Bounds on the magnetization curve of the mixed-spin (1/2, 1) Heisenberg antiferromagnet on a modulated dice lattice, J = (1/4, 1/2, 3/4, 1)

Spins 1/2 (A and C sites) and 1 (B and D sites) sit on an infinite dice lattice with a periodic pattern of couplings. Its 2D cell has six sites (A, B, C1, C2, D1, D2), and C1(−1,0) is C1 shifted by (−1,0) cells. Each cell's twelve bonds form four symmetry classes:
class 1, J₁ = 1/4: A–C1, A–C2 (making three-site paths)
class 2, J₂ = 1/2: B–C1, B–C1(−1,0), B–C2(0,1), B–C2(−1,1) (making one-dimensional strands)
class 3, J₃ = 3/4: A–D1, A–D1(1,0), A–D2, A–D2(1,0) (making one-dimensional strands)
class 4, J₄ = 1: B–D1, B–D2(0,1) (making three-site paths)
H = Σ J Sᵢ·Sⱼ − h Σ Sᶻᵢ counts each bond once, with ħ = 1. Bound the ground-state energy per site e at every h ≥ 0, and the field h* at which all spins become polarized.

Decimal bounds and ranges are rounded outwards (lower ends down, upper ends up). Gaps and the trial energy's size come from the rounded bounds.

Let c₁, c₂, c₃, c₄ be the mean of ⟨S·S⟩ over each class, and m that of ⟨Sᶻ⟩, which by site letter is m = (1/6)m(A) + (1/6)m(B) + (1/3)m(C) + (1/3)m(D). Then e = (1/12)c₁ + (1/3)c₂ + (1/2)c₃ + (1/3)c₄ − hm. A piece with total spin T has Tᶻ ≤ T, so any rising line under its levels, plotted against T, is an operator inequality in Tᶻ. Averaged over the piece's symmetry copies, it holds for these means in any state. S₁, S₂, … are a piece's spins as listed, and a sum of spins shares its letter with its quantum number.

The bond A–C1 has levels −3/4, 1/4 at T = 0, 1, so c₁ ≥ max[−3/4, m(A) + m(C) − 3/4].
The bond C1–B has levels −1, 1/2 at T = 1/2, 3/2, so c₂ ≥ max[−1, (3/2)m(B) + (3/2)m(C) − 7/4].
The bond A–D1 likewise gives c₃ ≥ max[−1, (3/2)m(A) + (3/2)m(D) − 7/4].
The bond B–D1 has levels −2, −1, 1 at T = 0, 1, 2, so c₄ ≥ max[−2, m(B) + m(D) − 2, 2m(B) + 2m(D) − 3].
(a) On the four-arm star {B, C1, C1(−1,0), D1, D2(0,1)}, K = S₂+S₃+S₄+S₅ and T = S₁+K give S₁·K = (1/2)T(T+1) − (1/2)K(K+1) − 1. Its lowest level for each T is −2, −3, −4, −1, 3 at T = 0, 1, 2, 3, 4, and Tᶻ averages to m(B) + 2m(C) + 2m(D). So
  2c₂ + 2c₄ ≥ max[−4, 3m(B) + 6m(C) + 6m(D) − 10, 4m(B) + 8m(C) + 8m(D) − 13].
(b) On the square {A, A(1,0), D1(1,0), D2(1,0)} (opposite corners first), K = S₁+S₂, L = S₃+S₄ and T = K+L give K·L = (1/2)T(T+1) − (1/2)L(L+1) − (1/2)K(K+1). Its lowest level for each T is −2, −3, −1, 2 at T = 0, 1, 2, 3, and Tᶻ averages to 2m(A) + 2m(D). So
  4c₃ ≥ max[−3, 4m(A) + 4m(D) − 5, 6m(A) + 6m(D) − 7].
(c) On the four-arm star {B, C1, C1(−1,0), C2(0,1), D1}, K = S₂+S₃+S₄+S₅ and T = S₁+K give S₁·K = (1/2)T(T+1) − (1/2)K(K+1) − 1. Its lowest level for each T is −5/2, −7/2, −1, 5/2 at T = 1/2, 3/2, 5/2, 7/2, and Tᶻ averages to m(B) + 3m(C) + m(D). So
  3c₂ + c₄ ≥ max[−7/2, (5/2)m(B) + (15/2)m(C) + (5/2)m(D) − 29/4, (7/2)m(B) + (21/2)m(C) + (7/2)m(D) − 39/4].
(d) On the four-arm star {A, D1, D2, D1(1,0), D2(1,0)}, K = S₂+S₃+S₄+S₅ and T = S₁+K give S₁·K = (1/2)T(T+1) − (1/2)K(K+1) − 3/8. Its lowest level for each T is −1, −3/2, −2, −5/2, 2 at T = 1/2, 3/2, 5/2, 7/2, 9/2, and Tᶻ averages to m(A) + 4m(D). So
  4c₃ ≥ max[−5/2, (9/2)m(A) + 18m(D) − 73/4].

Minimizing e under these, with c₁ ≤ 1/4, c₂ ≤ 1/2, c₃ ≤ 1/2, c₄ ≤ 1, |m(A)| ≤ 1/2, |m(B)| ≤ 1, |m(C)| ≤ 1/2 and |m(D)| ≤ 1, gives a broken line:
h | optimal c₁, c₂, c₃, c₄ | optimal m(A), m(B), m(C), m(D) | e ≥
0 to 3/4 | −3/4, −3/4, −5/8, −5/4 | −5/24, −1/12, 5/24, 5/6 | −25/24 − (43/144)h
3/4 to 2 | −5/8, −3/4, −5/8, −5/4 | −1/8, 0, 1/4, 3/4 | −33/32 − (5/16)h
2 to 3 | −7/24, −1/3, −5/8, −5/3 | −1/24, −1/3, 1/2, 2/3 | −289/288 − (47/144)h
3 to 7/2 | −7/24, 0, −5/8, −1 | −1/24, 1/3, 1/2, 2/3 | −193/288 − (7/16)h
7/2 to 14/3 | 1/12, 0, −1/4, −1 | 1/3, 1/3, 1/2, 2/3 | −65/144 − (1/2)h
14/3 to 39/8 | −1/20, 1/10, −1/4, −3/5 | 1/5, 2/5, 1/2, 4/5 | −71/240 − (8/15)h
39/8 to 129/26 | −7/36, 7/18, −1/4, 5/9 | 1/18, 5/6, 1/2, 17/18 | 25/144 − (17/27)h
above 129/26 | 1/4, 1/2, 1/2, 1 | 1/2, 1, 1/2, 1 | 37/48 − (3/4)h
As e is concave in h, and its slope is at least −3/4, only the corners need proof, each by a positive combination of the inequalities. For example:
  h = 0: e = (1/12)c₁ + (1/3)(c₂ + c₄) + (1/2)c₃ ≥ −1/16 − 2/3 − 5/16 = −25/24
  h = 7/2: e = (2/9)(−m(C)) + (1/12)(c₁ − m(A) − m(C)) + (11/108)(c₄ − m(B) − m(D)) + (1/12)(c₄ − 2m(B) − 2m(D)) + (1/36)(2c₂ + 2c₄ − 3m(B) − 6m(C) − 6m(D)) + (1/2)(c₃ − m(A) − m(D)) + (5/108)(6c₂ + 2c₄ − 5m(B) − 15m(C) − 5m(D)) ≥ −1/9 − 1/16 − 11/54 − 1/4 − 5/18 − 5/8 − 145/216 = −317/144
  h = 129/26: e = (31/78)(−m(C)) + (1/12)(c₁ − m(A) − m(C)) + (113/468)(2c₃ − 3m(A) − 3m(D)) + (25/117)(c₄ − 2m(B) − 2m(D)) + (1/78)(c₂ + c₄ − 2m(B) − 4m(C) − 4m(D)) + (25/468)(6c₂ + 2c₄ − 7m(B) − 21m(C) − 7m(D)) + (1/468)(8c₃ − 9m(A) − 36m(D)) ≥ −31/156 − 1/16 − 791/936 − 25/39 − 1/12 − 25/24 − 73/936 = −1841/624

Trial states give upper bounds. In the cone state the spins have azimuth 0° at A, 0° at B, 180° at C1, 180° at C2, 180° at D1, 180° at D2 in every cell, and one polar angle θ. So e ≤ −(37/48) sin²θ + (37/48) cos²θ − (3/4)h cos θ, which is least at cos θ = (9/37)h, up to 1.
State 1 has A and B down and the rest up: c₁ = −1/4, c₂ = −1/2, c₃ = −1/2, c₄ = −1 and m = 1/4, so e ≤ −37/48 − (1/4)h.
State 2 has all spins up: c₁ = 1/4, c₂ = 1/2, c₃ = 1/2, c₄ = 1 and m = 3/4, so e ≤ 37/48 − (3/4)h.

The pieces are added one at a time below. Gaps are relative to 0.770, the size of the trial energy at h = 0. The last column is what the inequalities allow once e is at most the trial energy, before that is rounded.
h | e ≥ from bonds | with (a) | with (b) | with (c) | with (d) | e ≤ | gap | m over its saturated value
0 | −1.563 | −1.230 | −1.105 | −1.105 | −1.042 | −0.770 (state 1) | 35% | ≤ 0.54
1 | −1.813 | −1.535 | −1.410 | −1.396 | −1.344 | −1.020 (state 1) | 42% | ≤ 0.63
2 | −2.063 | −1.886 | −1.761 | −1.688 | −1.657 | −1.270 (state 1) | 50% | 0.15 to 0.76
3 | −2.480 | −2.240 | −2.115 | −1.994 | −1.983 | −1.591 (cone) | 51% | 0.24 to 0.93
4 | −2.896 | −2.605 | −2.521 | −2.452 | −2.452 | −2.230 (cone) | 29% | 0.39 to 1.00

Above h = 129/26 the lower bound equals the polarized state's energy, so h* ≤ 129/26. The cone is lower than that state up to h = 37/9. Small tilts εu, with u = 4, 3, −1, −1, −2, −2 on A, B, C1, C2, D1, D2, do better. As Σ(uᵢ − uⱼ)² is 50, 64, 144 and 50 by class, they change a cell's energy by ε²/2 times hΣSᵢuᵢ² − ΣJSᵢSⱼ(uᵢ − uⱼ)² = 26h − 985/8, which is negative for h < 985/208. So 4.735 ≤ h* ≤ 4.962.